Frustrating spins 5/2 and 7/2 on a triangular bipyramid

Sites 1, 3, 4, 5 have spin s = 5/2; site 2 has spin s = 7/2. H = Σ J Sᵢ·Sⱼ over 9 bonds:
J = 2 on 2–4, 2–5
J = 1 on 1–2, 2–3
J = x on 1–3, 1–4, 1–5, 3–4, 3–5
As x rises from 0, bound the first point x* at which the ground state's total spin changes.

Bounds are rounded outwards (lower ones down, upper ones up), and the intercepts and slopes of the states' lines are rounded up. Percentages come from the printed bounds.

Write H = A + xB. For x ≤ 0, Lieb–Mattis applies to the sublattices {1,3,4,5} and {2}, of spins 4×5/2 = 10 and 7/2, so S = 13/2. Let E be the lowest energy with S = 13/2, and F that of the other 13 sectors. Certified diagonalization (<0.1 s) gives, at x = 0:
S | multiplets | energy ≥ | slope ⟨B⟩ ≤
5/2 | 120 | −45.086 | −2.869
7/2 | 136 | −48.281 | 4.056
9/2 | 136 | −51.541 | 12.007
11/2 | 124 | −54.845 | 20.973
13/2 | 104 | −58.180 | 30.949
15/2 | 80 | −47.328 | 30.676
17/2 | 56 | −34.901 | 30.463
19/2 | 35 | −20.852 | 30.344
The 6 sectors left out have energy ≥ −42.001.

Split B into solvable pieces, with S(…) summing spins:
  0.5 S(1,3)·S(4,5) ≥ −0.5×5×(5 + 1) = −15
  0.25 S(1,3,4)² ≥ 0.25×(1/2)×(3/2) = 0.1875; likewise S(1,3,5)²
Pairs in several pieces get their full J: 2×0.5 = 1 on 1–3, 1–4 (and pairs equivalent by symmetry). Subtract the squares' s(s+1) terms, 1.5×8.75 = 13.125. So B ≥ −15 + 2×0.1875 − 13.125 = −27.75. By Weyl, F ≥ −54.845 − 27.75x while E's state at x = 0 gives E ≤ −58.179 + 30.949x, so x* ≥ 3.334/58.699 ≥ 0.0567.

E and F are concave, so they lie above their chords and below their states' lines ⟨A⟩ + x⟨B⟩. The spin holds while one of E's lines is under F's chords, and has changed once one of F's lines is under E's chords. A coarse scan first finds the spin changed at x = 0.5, so start there.
x = 0.5: E ≥ −42.792 with line −58.04 + 30.498x, and F ≥ −46.554 (S = 5/2) with line −45.034 − 3.039x.
  −58.179 + 30.949x minus F's chord is −3.334 at 0 and 3.8495 at 0.5, so x* ≥ 0.5×3.334/7.1835 ≥ 0.23.
  S = 11/2's line from x = 0, −54.844 + 20.973x, minus E's chord is 3.336 at 0 and −1.5655 at 0.5, so x* ≤ 0.5×3.336/4.9015 ≤ 0.35.
x = 0.3: E ≥ −48.921 with line −58.147 + 30.758x, and F ≥ −48.576 (S = 11/2) with line −54.814 + 20.799x.
  [0, 0.3] is safe: at worst, at 0.3, −48.919 < −48.576.
  −58.147 + 30.758x minus F's chord is −0.3436 at 0.3 and 3.786 at 0.5, so x* ≥ 0.3 + 0.2×0.3436/4.1296 ≥ 0.316.
  −54.814 + 20.799x minus E's chord is 0.3467 at 0.3 and −1.6225 at 0.5, so x* ≤ 0.3 + 0.2×0.3467/1.9692 ≤ 0.336.
x = 0.35: E ≥ −47.3836 with line −58.131 + 30.7071x, and F ≥ −47.5364 (S = 11/2) with line −54.7999 + 20.7531x.
  −58.131 + 30.7071x minus F's chord is −0.34287 at 0.3 and 0.152885 at 0.35, so x* ≥ 0.3 + 0.05×0.34287/0.495755 ≥ 0.3345.
  −54.7999 + 20.7531x minus E's chord is 0.34703 at 0.3 and −0.152715 at 0.35, so x* ≤ 0.3 + 0.05×0.34703/0.499745 ≤ 0.3348.

So 0.3345 ≤ x* ≤ 0.3348. The width is 0.090% of the lower end, and Weyl's bound reached 17% of that end. To first order in x, S = 11/2 would cross at (−54.845 + 58.18)/(30.949 − 20.973) ≈ 0.334. Classical spins start to cant near 0.350. Further diagonalization finds a ground state with S = 11/2 at x = 0.336; S = 5/2 at x = 0.5; S = 1/2 at x = 1 and 1.5; S = 3/2 at x = 2 and 3; S = 5/2 at x = 5; S = 7/2 at x = 10.